N-representability conditions along a potential curve: starting from 5 electrons in 5 orbitals of the radical cation of 1,4-cyclohexadiene

We compare three geometries.
A. C₆H₈⁺, the radical cation of 1,4-cyclohexadiene (SMILES C1=CCC=CC1, with its heavy atoms numbered from the left). Bond lengths in Å: C1–C2, C4–C5 1.35; C5–H12 1.08.
B. C₆H₈⁺, the radical cation of 1,4-cyclohexadiene, with its C5–H12 bond stretched from 1.08 to 1.65 Å. Bond lengths in Å: C1–C2, C4–C5 1.35.
C. C₆H₈⁺, the radical cation of 1,4-cyclohexadiene, with its C5–H12 bond stretched from 1.08 to 2.30 Å. Bond lengths in Å: C1–C2, C4–C5 1.35.

We keep 5 electrons in 5 localized ROHF/6-31G orbitals of the doublet, and freeze the other 38. Filled in the mean field: 1 = σ(C5–H12), 2 = p(C1) + p(C2) − p(C4) − p(C5). Half filled: 3 = p(C1) + p(C2) + p(C4) + p(C5). Empty: 4 = π*(C4–C5), 5 = σ*(C5–H12).

H = Σ h_pq E_pq + ½ Σ (pq|rs)(E_pq E_rs − δ_qr E_ps), where E_pq = a_p†a_q + b_p†b_q, and a and b annihilate up and down electrons. Our bounds are for this finite model, defined by these rounded integrals, with h_pq = h_qp, (pq|rs) = (qp|rs) = (rs|pq) and all others zero. Repulsion integrals under 6 were replaced by their mean field. All energies are in millihartree. H leaves out the nuclear repulsion and the frozen electrons' energy, which change with the geometry, so only the gaps can be compared between geometries. Each integral is given at A/B/C.
h11 = −2360/−1943/−1692, h22 = −1639/−1606/−1580, h33 = −1526/−1475/−1445, h44 = −1555/−1476/−1425, h55 = −1436/−1542/−1493, h15 = −140/−186/−227, h23 = 185/159/143, h24 = −150/−125/−110, h34 = 134/103/87
(11|11) = 699/543/454, (11|22) = 269/250/236, (11|33) = 249/222/204, (11|44) = 401/354/325, (11|55) = 649/532/454, (22|22) = 321/322/324, (22|33) = 294/294/293, (22|44) = 327/339/346, (22|55) = 263/247/230, (33|33) = 282/282/283, (33|44) = 301/294/289, (33|55) = 245/219/199, (44|44) = 497/497/498, (44|55) = 391/350/316, (55|55) = 655/567/493
(12|12) = 10/9/8, (13|13) = 8/6/0, (14|14) = 26/21/18, (15|15) = 160/164/174, (23|23) = 102/102/101, (24|24) = 72/78/82, (25|25) = 6/6/0, (34|34) = 57/54/51, (45|45) = 18/16/14
(11|15) = 10/22/32, (11|23) = −97/−81/−71, (11|24) = 83/69/61, (11|34) = −74/−56/−47, (22|15) = 48/61/73, (22|23) = 0/−10/−16, (33|15) = 41/49/56, (33|23) = 0/6/10, (44|15) = 88/105/119, (44|23) = −120/−120/−120, (55|15) = −16/−12/−15, (55|23) = −92/−79/−67, (55|24) = 79/68/57, (55|34) = −70/−56/−45
(12|13) = −9/−7/−6, (12|14) = 16/13/11, (12|25) = 7/6/6, (12|35) = −6/0/0, (12|45) = 11/10/9, (13|14) = −14/−10/−8, (13|25) = −6/0/0, (13|45) = −10/−8/−7, (14|25) = 11/10/9, (14|35) = −9/−8/−7, (14|45) = 19/17/15, (15|23) = −24/−29/−32, (15|24) = 27/32/36, (15|34) = −24/−26/−28, (24|34) = −64/−64/−64, (25|45) = 10/9/8, (35|45) = −9/−7/−6

We want one set of conditions that bounds the energy E of the lowest doublet well at all three geometries. Which are needed where? The variational 2-RDM (two-electron reduced density matrix) lower bound, or bootstrap, is a semidefinite program. Its unknowns are the one- and two-body moments (expectation values), and it minimizes ⟨H⟩ under conditions that the true state meets. The moments that it finds, the minimizer, need not be those of any state. They can be taken real, and averaged over spin rotations and the changes of orbitals' signs that leave H unchanged. For an open shell, averaging over rotations makes the program smaller but the bound weaker. We start with the sum rules ⟨N⟩ = 5, ⟨E_pq N⟩ = 5⟨E_pq⟩ and ⟨S²⟩ = ¾, and with ⟨O†O⟩ ≥ 0 for every O that removes two electrons (the P condition), adds two (Q) or moves one (G). At each step we try further conditions, going on to larger ones, up to a limit, if none gains much. We shortlist them by their results, and from that list keep the cheapest that lowers the largest gap at least nine tenths as much as the best.

For orbital 1, say, α1 = a1†a1, β1 = b1†b1, α1′ = 1 − α1, n1 = E11, m1 = 2 − n1, q1 = n1 − 1, S1 is its spin, and z1, s1 and d1 project on zero, single and double occupation. Numbers are computed in floating point unless they are called proved. Proved bounds are rounded outwards. Unproved energies and gains can be off by 1 in their last digit, as we round them so that they add up. Working uses the printed numbers, an expectation value given without working uses the unrounded moments, and a 0 may be a small number rounded.

The upper bounds come from trial states. Their main configurations are given as the number of electrons in each orbital, with their weights rounded down.
At A, the lowest doublet eigenvector is at −6505.446, with 22100 89.6%, 21200 6.8%, 20120 1.2%, 21020 1.1%, 02102 0.69%, 11111 0.12%.
At B, the lowest doublet eigenvector is at −5856.779, with 22100 86.5%, 21200 6.6%, 02102 3.0%, 20120 1.4%, 21020 1.1%, 11111 0.35%.
At C, the lowest doublet eigenvector is at −5480.172, with 22100 76.1%, 02102 9.6%, 21200 8.2%, 20120 1.4%, 01202 1.1%, 21020 1.0%.

Step 1. P, Q and G leave gaps of 2.995, 4.282 and 6.010.

We look at A. We show a few of the moments, rounded, in units of 10⁻⁴. We mostly pick ones that differ a lot from the trial state's, or that a test below depends on.
moment | meaning | trial state | minimizer
s3 | orbital 3 singly occupied | 9180 | 9394
m1n4 | holes in σ(C5–H12) times electrons in π*(C4–C5) | 36 | 190
m2n4 | holes in orbital 2 times electrons in π*(C4–C5) | 766 | 894
S3·S4 | spin correlation of orbital 3 and π*(C4–C5) | 0 | 38
S3·S5 | spin correlation of orbital 3 and σ*(C5–H12) | 0 | −62
E51² | a pair from σ(C5–H12) to σ*(C5–H12) | −1744 | −1847
E31E52 | electrons from σ(C5–H12) to orbital 3 and from orbital 2 to σ*(C5–H12) | −79 | 174
Against the trial state, the minimizer changes the terms of H that move no electrons by +1.72. Among the others, it saves most on moving a pair from σ(C5–H12) to σ*(C5–H12) (−1.64), then two electrons from σ(C5–H12) and orbital 2 to orbital 3 and σ*(C5–H12) (−0.67), then a pair from orbital 2 to π*(C4–C5) (−0.63).

To find the numbered tests, we scan thousands of simple inequalities at the minimizer, and pick a few that it breaks, favouring short ones with a large estimated gain.

(1) X = α3 + β3 + α4 − α2′ − β2′ takes integer values, so X(X − 1) ≥ 0.
⟨½X(X − 1)⟩ = ⟨α2′ + β2′ + α2′β2′ − α2′α3 − β2′α3 − α2′β3 − β2′β3 − α2′α4 − β2′α4 + α3β3 + α3α4 + β3α4⟩ = 507 + 507 + 159 − 369 − 384 − 384 − 369 − 226 − 221 + 541 + 117 + 92 = −30, which is impossible. The trial state gives 3.3.

We look at B.
moment | meaning | trial state | minimizer
d4 | π*(C4–C5) doubly occupied | 268 | 314
S3·S4 | spin correlation of orbital 3 and π*(C4–C5) | 0 | 71
S3·S5 | spin correlation of orbital 3 and σ*(C5–H12) | 0 | −78
E42² | a pair from orbital 2 to π*(C4–C5) | −2307 | −2503
E51² | a pair from σ(C5–H12) to σ*(C5–H12) | −3620 | −3754
Against the trial state, the minimizer changes the terms of H that move no electrons by +2.81. Among the others, it saves most on moving a pair from σ(C5–H12) to σ*(C5–H12) (−2.20), then a pair from orbital 2 to π*(C4–C5) (−1.53), then two electrons from σ(C5–H12) and orbital 2 to orbital 3 and σ*(C5–H12) (−1.22).

(2) W = S2·S4 − S3·S4 vanishes unless π*(C4–C5) has an unpaired electron. If only orbital 2 has one too, W ≥ −¾, and if only 3 has, W ≥ −¼. If both have, W is 0 in the quartet and ±½√3 in the doublets. So, rounding down, W ≥ −⅞ s4.
⟨⅞ s4 + S2·S4 − S3·S4⟩ = ⅞(11) + (−6) − 71 ≈ −67, which is impossible. The trial state gives 37. Mixing in 67/104 ≈ 64% of the trial state would repair it, so alone it can close at most that much of the gap.

We look at C.
moment | meaning | trial state | minimizer
z1 | σ(C5–H12) empty | 1121 | 1184
m1n5 | holes in σ(C5–H12) times electrons in σ*(C5–H12) | 4671 | 4871
S1·S3 | spin correlation of σ(C5–H12) and orbital 3 | −13 | −460
S3·S5 | spin correlation of orbital 3 and σ*(C5–H12) | −5 | 337
E31E52 | electrons from σ(C5–H12) to orbital 3 and from orbital 2 to σ*(C5–H12) | −611 | −1287
Against the trial state, the minimizer changes the terms of H that move no electrons by +3.43. Among the others, it saves most on moving two electrons from σ(C5–H12) and orbital 2 to orbital 3 and σ*(C5–H12) (−3.82), then a pair from orbital 2 to π*(C4–C5) (−2.59), then two electrons from orbitals 2 and 3 to π*(C4–C5) (−1.59).

(3) The spin of σ(C5–H12) can't pair fully with orbital 3 and σ*(C5–H12) at once. They have spin j ≤ 1, and its product with a spin ½ is at least −(j + 1)/2. So S1·(S3 + S5) ≥ −s1.
⟨s1 + S1·S3 + S1·S5⟩ = 177 + (−460) + (−97) = −380, which is impossible. The trial state gives 106. So alone it can close at most 380/486 ≈ 78% of the gap.

(4) X = m1 − n5, or 2 less the electrons in σ(C5–H12) and σ*(C5–H12), takes integer values, so X² ≥ X.
⟨X⟩ = ⟨m1 − n5⟩ = 2544 − 2504 = 40
⟨X²⟩ = ⟨m1 + n5 + 2 z1 + 2 d5 − 2 m1n5⟩ = 2544 + 2504 + 2(1184) + 2(1168) − 2(4871) = 10
⟨½X(X − 1)⟩ = ½(10) − ½(40) = −15, which is impossible. The trial state gives 1.7.

Erdahl's T1 condition is ⟨O†O + OO†⟩ ≥ 0 for any sum O of products of three annihilators. The three-body terms cancel. T2 is like T1, but for products of a creator followed by two annihilators. Braces limit O to some orbitals. Three sets in braces give the orbitals for each of O's three factors. Doublet or quartet limits O to that spin. We can ask that a few orbitals have a positive reduced density matrix, with only the electron numbers and spins that the other orbitals can complete. Its higher moments are new unknowns, shared with any other condition on those orbitals.
A condition's cost is its number of Lagrange multipliers: one for an equation or inequality, and r(r + 1)/2 for each spin block with r rows, which makes 1000 for P, Q and G. Its gain is the rise in the bound when we add it and solve again.
To search for good orbitals for a type of condition, we estimate the gains of many choices at one geometry, solve with up to three of the most promising, and list the best at that geometry. Other candidates may just take the orbitals of a numbered test. In all we solve with 21 conditions, and list 12.
condition | cost | gain at A | gain at B | gain at C | largest gap
(1) alone | 1 | 0.108 | 0.088 | 0.046 | 5.964
(2) alone | 1 | 0.060 | 0.079 | 0.014 | 5.996
(4) alone | 1 | 0.002 | 0.001 | 0.052 | 5.958
(3) alone | 1 | 0.006 | 0.005 | 0.161 | 5.849
quartet T2 on {1,3} | 3 | 0.004 | 0.001 | 0.125 | 5.885
(4) for every choice of orbitals | 10 | 0.002 | 0.001 | 0.052 | 5.958
density matrix of {2,3} | 15 | 0.090 | 0.204 | 0.310 | 5.700
quartet T2 on {4}†{1,4,5}{2,4,5} | 21 | 0.175 | 0.264 | 0.229 | 5.781
T1 on {2,3}{2,3}{2,4} | 22 | 0.206 | 0.278 | 0.479 | 5.531
(3) for every choice of orbitals | 30 | 0.088 | 0.107 | 0.161 | 5.849
(2) for every choice of orbitals | 60 | 0.137 | 0.231 | 0.287 | 5.723
T2 on {2,3,4}†{1,5}{1,5} | 84 | 0.991 | 1.588 | 1.813 | 4.197
We keep T2 on {2,3,4}†{1,5}{1,5}, and the gaps become 2.004, 2.694 and 4.197.

Step 2. The largest gap is at C.
moment | meaning | trial state | minimizer
d4 | π*(C4–C5) doubly occupied | 295 | 324
s3 | orbital 3 singly occupied | 8870 | 9350
S1·S3 | spin correlation of σ(C5–H12) and orbital 3 | −13 | −151
S1·S4 | spin correlation of σ(C5–H12) and π*(C4–C5) | −3 | 23
E51E32 | electrons from σ(C5–H12) to σ*(C5–H12) and from orbital 2 to orbital 3 | 694 | 1405

(5) W = 2 S4·S5 − S1·S4 vanishes unless π*(C4–C5) has an unpaired electron. If only orbital 5 has one too, W ≥ −3/2, and if only 1 has, W ≥ −¼. If both have, W is ¼ in the quartet and −¼ ± ½√7 in the doublets. So, rounding down, W ≥ −(13/8) s4.
⟨(13/8) s4 + 2 S4·S5 − S1·S4⟩ = (13/8)(43) + 2(−67) − 23 ≈ −87, which is impossible. The trial state gives 20. So alone it can close at most 87/107 ≈ 81% of the gap.

(6) The spin of σ*(C5–H12) can couple to π*(C4–C5) only while that holds one electron, and S4·S5 is −¾ in a singlet and ¼ in a triplet. So S4·S5 ≥ −¾ s4.
⟨¾ s4 + S4·S5⟩ = ¾(43) + (−67) ≈ −35, which is impossible. The trial state gives 3.

T2′ extends T2 by letting each of its two squares add its own single annihilators, on any of the same orbitals, to O.
We solve with 34 conditions, and list 12. From a long list like this one we also drop some at random, but never the best of all at that geometry.
condition | cost | gain at A | gain at B | gain at C | largest gap
(6) alone | 1 | 0.013 | 0.224 | 0.380 | 3.817
(5) alone | 1 | 0.032 | 0.255 | 0.425 | 3.772
density matrix of {4,5} | 15 | 0.013 | 0.224 | 0.380 | 3.817
T2 on {3,4}†{4}{1,5} | 46 | 0.048 | 0.260 | 0.508 | 3.689
(5) for every choice of orbitals | 60 | 0.137 | 0.255 | 0.482 | 3.715
T2 on {4}†{2,4}{1,2,5} | 81 | 0.168 | 0.280 | 0.453 | 3.744
T2′ on {3,4}†{4}{1,5} | 146 | 0.048 | 0.261 | 0.509 | 3.688
T1 on {4}{1,3,5}{1,2,3,4,5} | 192 | 0.209 | 0.195 | 0.801 | 3.396
T1 on {2,3,4,5} | 220 | 0.263 | 0.356 | 0.585 | 3.612
density matrices of {1,4,5}, {2,3,4} and {2,4,5} | 309 | 0.910 | 1.027 | 1.456 | 2.741
T2 on {2,4}†{1,5}{2,3,4} | 378 | 0.281 | 0.492 | 0.921 | 3.276
T1 on {4,5}{1,3,4}{2,3,4,5} | 423 | 0.517 | 0.486 | 1.084 | 3.113
We keep the density matrices of {1,4,5}, {2,3,4} and {2,4,5}, and the gaps become 1.094, 1.667 and 2.741.

Step 3. The largest gap is at C.
moment | meaning | trial state | minimizer
d4 | π*(C4–C5) doubly occupied | 295 | 304
q3 | excess electrons in orbital 3 | 850 | 664
s3 | orbital 3 singly occupied | 8870 | 9082
E51E32 | electrons from σ(C5–H12) to σ*(C5–H12) and from orbital 2 to orbital 3 | 694 | 1259
E53E54 | electrons from orbital 3 to σ*(C5–H12) and from π*(C4–C5) to σ*(C5–H12) | −16 | −140

(7) This tests the amplitude for moving two electrons from orbital 3 and π*(C4–C5) to σ*(C5–H12) with the T2 operators u = b4†a4a5, v = b1†a1a5 and w = b5†a3a4, writing (u,v) for ⟨u†v + vu†⟩.
(u,u) = ⟨α4β4′α5 + α4′β4α5′⟩ = ⟨β4 − α4β4 + α4α5 − β4α5⟩ = 346 − 304 + 55 − 95 = 2
(v,v) = ⟨α1β1′α5 + α1′β1α5′⟩ = ⟨α1′ − α1′β1′ − α1′α5 + β1′α5⟩ = 1277 − 1155 − 1228 + 1174 = 68
(w,w) = ⟨α3α4β5′ + α3′α4′β5⟩ = ⟨β5 + α3α4 − α3β5 − α4β5⟩ = 1264 + 126 − 642 − 95 = 653
(u,v) = ⟨−a1†b4†b1a4⟩ = 6
(u,w) = ⟨a5†b5†b4a3⟩ = −70
(v,w) = 0
For O = 12u − v + w, (O,O) = 144(2) + 68 + 653 − 24(6) + 24(−70) − 2(0) = −815, which is impossible. The trial state gives 762.

We solve with 21 conditions, and list 10.
condition | cost | gain at A | gain at B | gain at C | largest gap
quartet T2 on {3,4}†{1,4,5}{2,4,5} | 78 | 0.010 | 0.000 | 0.031 | 2.710
density matrix of {1,2,5} | 103 | 0.071 | 0.061 | 0.167 | 2.574
density matrix of {3,4,5} | 103 | 0.041 | 0.106 | 0.167 | 2.574
(7) for every choice of orbitals | 120 | 0.001 | 0.016 | 0.045 | 2.696
quartet T2 on {1,2,3,5} | 300 | 0.088 | 0.043 | 0.184 | 2.557
T2 on {3,4,5} | 423 | 0.000 | 0.024 | 0.105 | 2.636
T1 on {1,5}{1,2,4,5}{2,3,4,5} | 510 | 0.592 | 0.501 | 0.654 | 2.087
T2′ on {3,4,5} | 606 | 0.000 | 0.024 | 0.105 | 2.636
quartet T2 on {1,2,3,4}†{1,3,4,5}{2,3,4,5} | 820 | 0.491 | 0.494 | 0.637 | 2.104
all of T1 | 875 | 0.702 | 0.606 | 0.789 | 1.952
We keep all of T1, and the gaps become 0.392, 1.061 and 1.952.

Step 4. The largest gap is at C.
moment | meaning | trial state | minimizer
m2 | holes in orbital 2 | 1526 | 1417
q3 | excess electrons in orbital 3 | 850 | 748
s3 | orbital 3 singly occupied | 8870 | 8988
E31E52 | electrons from σ(C5–H12) to orbital 3 and from orbital 2 to σ*(C5–H12) | −611 | −1015
E51E43 | electrons from σ(C5–H12) to σ*(C5–H12) and from orbital 3 to π*(C4–C5) | 404 | 672

We solve with 10 conditions, and list 6.
condition | cost | gain at A | gain at B | gain at C | largest gap
density matrix of {1,2,3,5} | 750 | 0.093 | 0.253 | 0.623 | 1.329
quartet T2 on {2,3,4,5}†{1,3,4,5}{2,3,4,5} | 820 | 0.041 | 0.149 | 0.290 | 1.662
T2 on {4,5}†{2,3,4}{1,2,3,4,5} | 1074 | 0.079 | 0.242 | 0.302 | 1.650
quartet T2 | 1275 | 0.101 | 0.182 | 0.355 | 1.597
T2′ on {1,2,4,5}†{4,5}{1,2,3,5} | 2891 | 0.148 | 0.362 | 0.619 | 1.333
T2′ on {2,3,4,5} | 2928 | 0.013 | 0.046 | 0.105 | 1.847
We keep the density matrix of {1,2,3,5}, and the gaps become 0.299, 0.808 and 1.329.

Step 5. The largest gap is at C.
moment | meaning | trial state | minimizer
m2 | holes in orbital 2 | 1526 | 1438
q3 | excess electrons in orbital 3 | 850 | 773
s3 | orbital 3 singly occupied | 8870 | 8969
E51E32 | electrons from σ(C5–H12) to σ*(C5–H12) and from orbital 2 to orbital 3 | 694 | 879
E51E43 | electrons from σ(C5–H12) to σ*(C5–H12) and from orbital 3 to π*(C4–C5) | 404 | 842

We solve with 5 conditions, and list 4.
condition | cost | gain at A | gain at B | gain at C | largest gap
density matrix of {1,3,4,5} | 750 | 0.139 | 0.295 | 0.584 | 0.745
quartet T2 on {2,3,4,5}†{1,3,4,5}{2,3,4,5} | 820 | 0.036 | 0.100 | 0.155 | 1.174
quartet T2 | 1275 | 0.059 | 0.114 | 0.209 | 1.120
T2 on {2,3,4,5}†{1,5}{1,2,3,4,5} | 2486 | 0.039 | 0.128 | 0.487 | 0.842
We keep the density matrix of {1,3,4,5}, and the gaps become 0.160, 0.513 and 0.745.

Step 6. The largest gap is at C.
moment | meaning | trial state | minimizer
z2 | orbital 2 empty | 175 | 191
S1·S3 | spin correlation of σ(C5–H12) and orbital 3 | −13 | −20
S2·S4 | spin correlation of orbital 2 and π*(C4–C5) | 1 | −11
E51E32 | electrons from σ(C5–H12) to σ*(C5–H12) and from orbital 2 to orbital 3 | 694 | 789
E51E42 | electrons from σ(C5–H12) to σ*(C5–H12) and from orbital 2 to π*(C4–C5) | −715 | −899

We solve with 6 conditions, and list 3.
condition | cost | gain at A | gain at B | gain at C | largest gap
density matrix of {1,2,4,5} | 750 | 0.070 | 0.263 | 0.450 | 0.295
quartet T2 | 1275 | 0.009 | 0.057 | 0.203 | 0.542
T2 on {1,2,4,5} | 2380 | 0.000 | 0.011 | 0.028 | 0.717
We keep the density matrix of {1,2,4,5}, and the gaps become 0.090, 0.250 and 0.295.

The non-parallelity error, the largest gap less the smallest, has gone from 3.015 to 0.205. For comparison, P, Q and G would leave 0.466, 1.339 and 2.596 with all of T1 at a cost of 875, or 0.031, 0.222 and 0.504 with all of T2′ at a cost of 10455.

For the member of the multiplet with Sz = S, which S₊ annihilates, instead of the average over rotations, P, Q and G alone would cost 2795 and leave an energy gap of 1.894 at A, 2.986 at B and 4.229 at C.

For the conditions that we kept, the Lagrange multipliers write H as a constant plus terms with nonnegative expectation values (a sum-of-squares certificate, too long to print). Rounding them and the trial states, checking in exact arithmetic and rounding the result outwards proves −6505.536 ≤ E(A) ≤ −6505.445, −5857.030 ≤ E(B) ≤ −5856.779 and −5480.468 ≤ E(C) ≤ −5480.172.
Evaluating the certificate in the trial state shows where the remaining gap at C is, rounded so as to add up: 0.109 in G, 0.014 in the density matrices of {1,4,5}, {2,3,4} and {2,4,5}, 0.039 in all of T1, 0.039 in the density matrix of {1,2,3,5}, 0.036 in the density matrix of {1,3,4,5} and 0.058 in the density matrix of {1,2,4,5}. The other conditions have under 0.001 each.